Weighted clusters for the spin-1/2 Heisenberg model on the square-hexagon-dodecagon lattice, J = (1, 0.3, 0.4)

Spins 1/2 sit on the infinite square-hexagon-dodecagon lattice (4.6.12). Its 2D cell has twelve sites (A1 to A12), and A10(−1,1) is A10 shifted by (−1,1) cells. Each cell's 18 bonds form three symmetry classes:
class 1, J₁ = 1: A1–A4, A2–A3, A5–A6, A7–A9, A8–A11, A10–A12 (making dimers)
class 2, J₂ = 0.3: A1–A2, A3–A4, A5–A11, A6–A8, A7–A10, A9–A12 (making dimers)
class 3, J₃ = 0.4: A1–A5, A2–A10(−1,1), A3–A8(0,1), A4–A9, A6–A7, A11–A12(−1,0) (making dimers)
H = Σ J Sᵢ·Sⱼ counts each bond once, with ħ = 1. Bound the ground-state energy per site, e.

Bounds are rounded outwards (lower ones down, upper ones up). Gaps and percentages come from the printed numbers.

Let c₁, c₂, c₃ be the means of ⟨S·S⟩ over each class. Then e = 0.5 c₁ + 0.15 c₂ + 0.2 c₃. Adding angular momenta shows c₁ ≥ −3/4 on a bond, c₁ + c₂ ≥ −1 on a two-arm star (A1, A2, A4) and c₁ + c₃ ≥ −1 on a two-arm star (A1, A4, A5). Multiplying by 0.15, 0.15 and 0.2 and summing gives e ≥ −0.4625.

Any state bounds e from above. These repeat a unit along the given cell vectors, perhaps with commuting or disjoint gates on top, so that interval arithmetic can evaluate them on the infinite lattice.
optimized unit | repeated by | e ≤
twelve unentangled spins | (1,0) (0,1) | −0.2125 + 10⁻⁶
twelve spins with 18 commuting gates exp(−iθSᶻSᶻ), one a bond, in local axes | (1,0) (0,1) | −0.375 + 10⁻⁶
one 12-site cluster | (1,0) (0,1) | −0.3893
one 16-site and one 8-site cluster joined by four 4-site gates | (1,0) (1,−2) | −0.3928

For Anderson's cluster bound, spread one cell's total couplings, 6 for c₁, 1.8 for c₂ and 2.4 for c₃, over the matching terms in a cluster, to make an operator W. Averaged over its symmetry copies, ⟨W⟩ = 12e in the ground state, so e ≥ λ/12 for its lowest eigenvalue λ. The weights can be tuned, and other terms added with weights that cancel over equivalent places, since neither changes that average. These are six of 49 clusters tried with tuned weights, each the best trade-off of bound and simplicity in its size range, except III, picked as a weaker contrast:
I, a class-3 bond with its four neighbours: A1, A5, A4, A6, A2, A11
II, A1 with its three neighbours and four further sites: A1, A4, A5, A2, A3, A9, A6, A11
III, a square with its four neighbours: A1, A2, A3, A4, A5, A9, A8(0,1), A10(−1,1)
IV, a hexagon with five of its six neighbours: A1, A4, A9, A7, A6, A5, A10, A12, A8, A2, A3
V, a hexagon with its six neighbours: A1, A4, A9, A7, A6, A5, A2, A3, A8, A10, A11, A12
VI, a square with its four neighbours and eight further sites: A1, A2, A3, A4, A5, A9, A8(0,1), A10(−1,1), A6, A7, A11(0,1), A12(−1,1), A11, A12, A6(0,1), A7(−1,1)

The table has certified lower bounds on e, with the number of free weights in brackets. The gap is from a row's best bound to the best trial state's energy, relative to that energy's magnitude, 0.3928.
cluster | sites | bonds by class | equal weights | tuned weights | added pair terms | added four-site terms | gap | seconds
I | 6 | 2+2+1 | −0.4062 | none free | none free | none free | 3.4% | <0.1
II | 8 | 3+3+2 | −0.4082 | −0.3974 (5) | −0.3954 (16) | −0.3954 (64) | 0.66% | 0.6
III | 8 | 2+2+4 | −0.4031 | none free | none free | none free | 2.6% | 0.1
IV | 11 | 5+5+3 | −0.4040 | −0.3951 (10) | −0.3950 (42) | not run | 0.56% | 0.9
V | 12 | 6+6+3 | −0.4096 | −0.3950 (1) | none free | none free | 0.56% | 0.6
VI | 16 | 6+6+6 | −0.3968 | −0.3946 (3) | −0.3943 (11) | not run | 0.38% | 24
On VI, tuned weights close 55% of the gap from −0.3968 and added pair terms 7.5%.

Number the sites of IV from 1 to 11. Each row's terms share its weight evenly.
for | terms | equal weight | mean in a ground state of that W | tuned weight
c₁ | 1–2 | 1.2 | −0.634 | 2.2
c₁ | 3–4 | 1.2 | −0.637 | 2.2
c₁ | 5–6 | 1.2 | −0.633 | 1.5
c₁ | 7–8 | 1.2 | −0.729 | 0
c₁ | 10–11 | 1.2 | −0.729 | 0.1
c₂ | 1–10 | 0.36 | −0.129 | 0.4
c₂ | 2–11 | 0.36 | −0.129 | 0.3
c₂ | 3–8 | 0.36 | −0.129 | 0.4
c₂ | 4–7 | 0.36 | −0.129 | 0.3
c₂ | 5–9 | 0.36 | −0.149 | 0.4
c₃ | 1–6 | 0.8 | −0.244 | 0.7
c₃ | 2–3 | 0.8 | −0.237 | 0.9
c₃ | 4–5 | 0.8 | −0.236 | 0.8
Equal weights let c₁ be −0.729 on 7–8 but −0.633 on the equivalent 5–6. Tuning gives these two terms the weights 0 and 1.5, and both means become −0.698 in a mixture of the tuned W's lowest states. For total Sᶻ = 1/2, 3/2, 5/2, 7/2, 9/2, W's lowest levels are −4.7426, −4.7056, −4.5734, −3.0646, −0.5557, and no other sector goes below the least of them. With these rounded weights, interval Cholesky factorization proves W ≥ −4.7426, so e ≥ −0.3953. The table's −0.3951 comes from a separate certificate, with the weights tuned to seven decimals.

The best lower bound is the table's entry for VI with added pair terms, whose certificate isn't printed. So −0.3943 ≤ e ≤ −0.3928. Quantum Monte Carlo on 768 sites at temperature 1/40 gives an uncertified −0.3940 ± 0.0001.

Retuning cluster V, without added terms, at other values of J₃ gives these bounds, beside its uncertified means:
J₃ | e ≥ | c₁ | c₂ | c₃
−0.2 | −0.3866 | −0.72 | −0.14 | 0.03
0 | −0.3848 | −0.73 | −0.14 | 0.00
0.2 | −0.3870 | −0.72 | −0.14 | −0.05
0.6 | −0.4114 | −0.65 | −0.16 | −0.22
0.8 | −0.4391 | −0.56 | −0.16 | −0.34
1.2 | −0.5295 | −0.36 | −0.14 | −0.55
Used as a trial state at another J₃, the original ground state has energy e + (0.5 c₃)(J₃ − 0.4), which can't be below that row's bound. Since e ≤ −0.3928, J₃ = 0.6 gives c₃ ≥ (−0.4114 + 0.3928)/0.1 ≥ −0.186 and J₃ = 0.2 gives c₃ ≤ (−0.3870 + 0.3928)/(−0.1) ≤ −0.058.